Free energy of the Ashkin–Teller model on the honeycomb lattice

The infinite honeycomb lattice has sites A and B in each cell (x,y). The bonds are A–B, A–B(−1,0), A–B(0,−1) and their translates, where a bare letter means cell 0. Each site has an arrow at 0, 1, 2 or 3 right angles. δᵢⱼ is 1 for parallel arrows, oᵢⱼ is 1 for opposite ones, and both are otherwise 0. The Boltzmann weight has a factor (7/8)^δᵢⱼ · (1/3)^oᵢⱼ for each bond. Z sums these weights on a box of N sites with free boundaries. Bound p = lim (ln Z)/N, which is −βf per site.

Bounds are rounded outwards (lower ones down, upper ones up). Gaps and percentages come from the printed numbers.

The best product state found is uniform. By Gibbs–Bogoliubov, p is at least any state's entropy plus its mean log weight, here ln 4 + (3/8) ln(7/8) + (3/8) ln(1/3), so p ≥ 0.9242.

Order the sites by y, then x, then letter, and write the weight as a product of one factor W per site, which depends on that site and on a few earlier ones, its shield. Summing over the last site turns its W into a number R(shield), and so on backwards, so each site multiplies Z by between min R and max R. Moving a positive factor from some sites in one W to their translates in another leaves p unchanged, and can make R more even. Each site is numbered 0, and its shield 1, 2, … is the first k of its list, but always includes those before the semicolon, with which it interacts.
A: B(−1,0), B(0,−1); B(1,−1), B(2,−1), B(3,−1), B(−2,0)
B: A; B(1,−1), B(−1,0), B(2,−1), B(3,−1), B(−2,0)
Shield states are listed up to rotations and reflections of all the spins together.

With nothing moved, only the sites that interact with site 0 matter.
A: W = (7/8)^(δ₀₁ + δ₀₂) · (1/3)^(o₀₁ + o₀₂), so R(00) = 49/64 + 2 + 1/9 = 1657/576, R(01) = 2×7/8 + 2×1/3 = 29/12, R(02) = 2×7/24 + 2 = 31/12.
B: W = (7/8)^δ₀₁ · (1/3)^o₀₁, and R = 7/8 + 2 + 1/3 = 77/24 always.
Hence 29/12 × 77/24 ≤ e^(2p) ≤ 1657/576 × 77/24, and 1.024 ≤ p ≤ 1.112.

At k = 2, move factors from 1,2 of A to 0,2 of B.
A: W = (7/8)^(δ₀₁ + δ₀₂) · (1/3)^(o₀₁ + o₀₂) · (21/25)^δ₁₂ · (29/31)^o₁₂, so R(00) = 0.643 + 2×0.840 + 0.093 = 2.416, R(01) = R(02) = 2×0.8750 + 2×0.3333 ≈ 2.417.
B: W = (7/8)^δ₀₁ · (1/3)^o₀₁ · (25/21)^δ₀₂ · (31/29)^o₀₂, so R(00) = 1.042 + 2 + 0.356 = 3.398, R(01) = 0.8750 + 1.1905 + 0.3333 + 1.0690 ≈ 3.468, R(02) = 0.935 + 2 + 0.397 = 3.332.
Hence, rounding outwards, 2.416 × 3.332 ≤ e^(2p) ≤ 2.417 × 3.468, and 1.042 ≤ p ≤ 1.064.

At k = 3, move factors from 1,2 of A to 0,2 of B and 1,2 of B to 0,3 of A.
A: W = (7/8)^(δ₀₁ + δ₀₂) · (1/3)^(o₀₁ + o₀₂) · (21/25)^δ₁₂ · (49/50)^δ₀₃ · (29/31)^o₁₂ · (25/26)^o₀₃, so R(000) = 2.4000, R(001) = 2.3674, R(002) = 2.3899, R(010) = R(011) = 2.3863, R(012) = R(013) = 2.3763, R(020) = R(022) = 0.26739 + 2×0.93548 + 0.26236 ≈ 2.4007, R(021) = 2×0.27285 + 0.91677 + 0.89950 ≈ 2.3620.
B: W = (7/8)^δ₀₁ · (1/3)^o₀₁ · (25/21)^δ₀₂ · (50/49)^δ₁₂ · (31/29)^o₀₂ · (26/25)^o₁₂, so R(000) = R(001) = R(002) = 1.0629 + 2×1.0204 + 0.3636 = 3.4673, R(020) = R(021) = R(022) = 0.9728 + 2×1.0400 + 0.4127 = 3.4655, and otherwise R = 3.4678.
Hence, rounding outwards, 2.3619 × 3.4654 ≤ e^(2p) ≤ 2.4008 × 3.4678, and 1.0511 ≤ p ≤ 1.0597.

Next, arbitrary moved factors are optimized for each side separately, the lower one by a local search. The upper bound is then the Markov entropy decomposition, which replaces the entropy per site by that of a site given its shield. Gaps are relative to Δ = p − 0.9242, the gain over uniformly random states, which is 0.131 at the midpoint of the best bounds.
k | shield states | p ≥ | p ≤ | gap/Δ | time
1 | 4 | 1.024 | 1.112 | 67% | 0.07 s
2 | 6 | 1.043 | 1.063 | 15% | 0.07 s
3 | 20 | 1.0537 | 1.0583 | 3.5% | 0.08 s
4 | 72 | 1.05548 | 1.05577 | 0.22% | 0.1 s
5 | 272 | 1.05551 | 1.05576 | 0.19% | 0.2 s
6 | 1,056 | 1.055608 | 1.055627 | 0.015% | 1 s

Adding B(2,−1) for A and B(2,−1) for B at k = 4 divides the gap by 16, while adding B(3,−1) for A and B(3,−1) for B at k = 5 removes 14% of it. The Bethe approximation, 1.05548, lies 0.098% of Δ below the best lower bound. At k = 5, the upper bound is 1.112 with nothing moved, no better with one-site factors, 1.05611 with pairs and 1.05576 with triples, as with all factors.

The local distribution that attains the k = 6 upper bound has, uncertified, ⟨δᵢⱼ⟩ = 0.272 and ⟨oᵢⱼ⟩ = 0.104, against 0.250 and 0.250 in the product state. With the weight (1/3)^(oᵢⱼ) changed to w^(oᵢⱼ), w = 100/303 gives p ≤ 1.054088 and w = 101/300 gives p ≤ 1.057180. As p is convex in ln w, with slope (3/2)⟨oᵢⱼ⟩, chords to p ≥ 1.055608 prove 0.1018 ≤ ⟨oᵢⱼ⟩ ≤ 0.1054, averaged over bonds.